Order of two Bloch levels at k = (1/2, −1/2, 0) in a triclinic lattice with space group P1̄

A particle in the infinite continuum has H = −∇² + V, with

V = −0.1 C₁ + 0.1 C₂ − 0.1 C₃
C₁ = cos x
C₂ = cos y
C₃ = cos(x − y + z)

The coordinates are the phases bᵢ·r of the cell's reciprocal basis, so ∇² = ∂x² + 0.5∂x∂y + 0.25∂x∂z + 1.25∂y² + 0.75∂y∂z + 1.5∂z², with energies in units of ħ²b₁²/2m. Reciprocal vectors G = (h, j, l) have integer entries, and |G|² = h² + 0.5hj + 0.25hl + 1.25j² + 0.75jl + 1.5l².

At Bloch vector k = (1/2, −1/2, 0), sector A is odd under (x, y, z) → (−x, −y, −z). Sector B is even under (−x, −y, −z). Bound their lowest levels, E_A and E_B, and Δ = E_B − E_A.

Bounds and percentage ranges are rounded outwards (lower limits down, upper ones up). Percentages, and bounds on Δ for this V, come from the printed numbers.

Term by term, V ≥ v = −(0.1×1 + 0.1×1 + 0.1×1) = −0.3.

Sector A has symmetrized waves of kinetic energy 0.4375, 0.6875, 1.6875, …, of which ten are needed.

function | kinetic energy t | mean square
f₁ = sin(x/2 − y/2) | 0.4375 | 1/2
f₂ = sin(x/2 + y/2) | 0.6875 | 1/2
f₃ = sin(x/2 − y/2 + z) | 1.6875 | 1/2
f₄ = sin(3x/2 − y/2) | 2.1875 | 1/2
f₅ = sin(x/2 − 3y/2) | 2.6875 | 1/2
f₆ = sin(3x/2 + y/2) | 2.9375 | 1/2
f₇ = sin(x/2 − 3y/2 + z) | 3.1875 | 1/2
f₈ = sin(x/2 + 3y/2) | 3.4375 | 1/2
f₉ = sin(3x/2 − y/2 + z) | 3.6875 | 1/2
f₁₀ = sin(3x/2 − 3y/2 + z) | 4.6875 | 1/2

C₁f₁ = −(1/2) f₂ + (1/2) f₄
C₂f₁ = (1/2) f₂ + (1/2) f₅
C₃f₁ = −(1/2) f₃ + (1/2) f₁₀
Vf₁ = 0.1 f₂ + 0.05 f₃ − 0.05 f₄ + 0.05 f₅ − 0.05 f₁₀
C₁f₂ = −(1/2) f₁ + (1/2) f₆
C₂f₂ = (1/2) f₁ + (1/2) f₈
C₃f₂ = −(1/2) f₇ + (1/2) f₉
Vf₂ = 0.1 f₁ − 0.05 f₆ + 0.05 f₇ + 0.05 f₈ − 0.05 f₉

So f₁ has energy θ = 0.4375, and squared couplings (after normalization) w₂ = 0.1² = 0.01, w₃ = 0.05² = 0.0025, w₄ = 0.05² = 0.0025, w₅ = 0.05² = 0.0025 and w₁₀ = 0.05² = 0.0025. Orthogonal to f₁ and f₂, H ≥ t + v ≥ 1.6875 − 0.3 = 1.3875. So E = 0.396 is a lower bound if the Schur complement of H − E on f₁ and f₂ is nonnegative. Each other function lowers that by at most the product of its couplings over t + v − E, which leaves 1/2 × [[a, b], [b, c]], with
a = 0.0415 − 0.0025/0.9915 − 0.0025/1.4915 − 0.0025/1.9915 − 0.0025/3.9915 ≥ 0.0354
c = 0.2915 − 0.0025/2.2415 − 0.0025/2.4915 − 0.0025/2.7415 − 0.0025/2.9915 ≥ 0.2876
b = 0.1
As a > 0 and ac ≥ b², E_A ≥ 0.396. From above, f₁ + u f₂ has energy (0.4375 + 0.2 u + 0.6875 u²)/(1 + u²), and u = −0.35 gives E_A ≤ 0.403.

Sector B starts at t = 0.4375, 0.6875, 1.6875, …, of which eleven are needed.

function | t | mean square
g₁ = cos(x/2 − y/2) | 0.4375 | 1/2
g₂ = cos(x/2 + y/2) | 0.6875 | 1/2
g₃ = cos(x/2 + y/2 − z) | 1.6875 | 1/2
g₄ = cos(x/2 − y/2 + z) | 1.6875 | 1/2
g₅ = cos(3x/2 − y/2) | 2.1875 | 1/2
g₆ = cos(x/2 + y/2 + z) | 2.6875 | 1/2
g₇ = cos(x/2 − 3y/2) | 2.6875 | 1/2
g₈ = cos(x/2 − 3y/2 + z) | 3.1875 | 1/2
g₉ = cos(3x/2 − y/2 + z) | 3.6875 | 1/2
g₁₀ = cos(3x/2 − 3y/2 + z) | 4.6875 | 1/2
g₁₁ = cos(3x/2 − 3y/2 + 2z) | 8.4375 | 1/2

C₁g₁ = (1/2) g₂ + (1/2) g₅
C₂g₁ = (1/2) g₂ + (1/2) g₇
C₃g₁ = (1/2) g₄ + (1/2) g₁₀
Vg₁ = −0.05 g₄ − 0.05 g₅ + 0.05 g₇ − 0.05 g₁₀
C₁g₄ = (1/2) g₃ + (1/2) g₉
C₂g₄ = (1/2) g₆ + (1/2) g₈
C₃g₄ = (1/2) g₁ + (1/2) g₁₁
Vg₄ = −0.05 g₁ − 0.05 g₃ + 0.05 g₆ + 0.05 g₈ − 0.05 g₉ − 0.05 g₁₁

Here θ = 0.4375, and w₄ = 0.05² = 0.0025, w₅ = 0.05² = 0.0025, w₇ = 0.05² = 0.0025 and w₁₀ = 0.05² = 0.0025. Keeping g₁ and g₄, with E = 0.3874 below 0.6875 − 0.3:
a = 0.0501 − 0.0025/1.5001 − 0.0025/2.0001 − 0.0025/4.0001 ≥ 0.04655
c = 1.3001 − 0.0025/1.0001 − 0.0025/2.0001 − 0.0025/2.5001 − 0.0025/3.0001 − 0.0025/7.7501 ≥ 1.29419
b = −0.05
As a > 0 and ac ≥ b², E_B ≥ 0.3874. From above, g₁ + u g₄ has energy (0.4375 − 0.1 u + 1.6875 u²)/(1 + u²), and u = 0.04 gives E_B ≤ 0.4356.

So far −0.0156 ≤ Δ ≤ 0.0396, which leaves the order open. Now let P project on a sector's n functions of least kinetic energy, listed above or not. Ritz's upper bound ignores the rest. Schur's lower bound keeps the couplings to them, but lowers V to −0.3 among them. Aronszajn's lowers W = V + 0.3 ≥ 0 to WP(PWP)⁻¹PW, and also bounds the second level, which Temple's inequality needs.

sector | n | Ritz (upper) | Schur | Aronszajn | Temple | (upper − best lower)/splitting | time
A | 1 | 0.44 | 0.30 | 0.32 | 0.20 | 344% | 4 ms
A | 4 | 0.4007 | 0.3970 | 0.3971 | 0.3757 | 10% | 4 ms
A | 9 | 0.39834 | 0.39742 | 0.39743 | 0.38831 | 2.6% | 4 ms
A | 20 | 0.3974826 | 0.3974805 | 0.3974805 | 0.3974378 | 0.0060% | 5 ms
A | 44 | 0.39748111 | 0.39748061 | 0.39748061 | 0.39746846 | 0.0014% | 7 ms
B | 1 | 0.438 | 0.387 | 0.387 | no bound | 146% | 4 ms
B | 4 | 0.4356 | 0.4318 | 0.4319 | 0.4051 | 11% | 4 ms
B | 9 | 0.43296 | 0.43232 | 0.43232 | 0.42289 | 1.8% | 4 ms
B | 20 | 0.4323697 | 0.4323675 | 0.4323675 | 0.4323115 | 0.0063% | 5 ms
B | 44 | 0.43236816 | 0.43236761 | 0.43236761 | 0.43235083 | 0.0016% | 8 ms

Hence 0.03488650 ≤ Δ ≤ 0.03488755, and A is lower. Among all the levels at this k (uncertified), E_A is band 1 and E_B is band 2.

First-order perturbation theory gives Δ = 0, missing the splitting. Second order gives 0.4375 − 0.01/0.25 − 0.0025/1.25 − 0.0025/1.75 − 0.0025/2.25 − 0.0025/4.25 ≈ 0.392372 for A, which is provably too low, by about 15% of |Δ|. For B it gives 0.4375 − 0.0025/1.25 − 0.0025/1.75 − 0.0025/2.25 − 0.0025/4.25 ≈ 0.432372, which is provably too high, by 0.011% to 0.013% of |Δ|.

By Hellmann–Feynman, ⟨C⟩ is a level's slope in that term's amplitude. Every term has mean 0 in f₁ and g₁. The means in the converged states are uncertified, and the last column is proved.

term | mean in state A | in state B | Δ without the term
C₁ | 0.34 | 0.03 | [−0.000001, 0.000001]
C₂ | −0.33 | −0.02 | [−0.000001, 0.000001]
C₃ | 0.05 | 0.05 | [0.0349, 0.0350]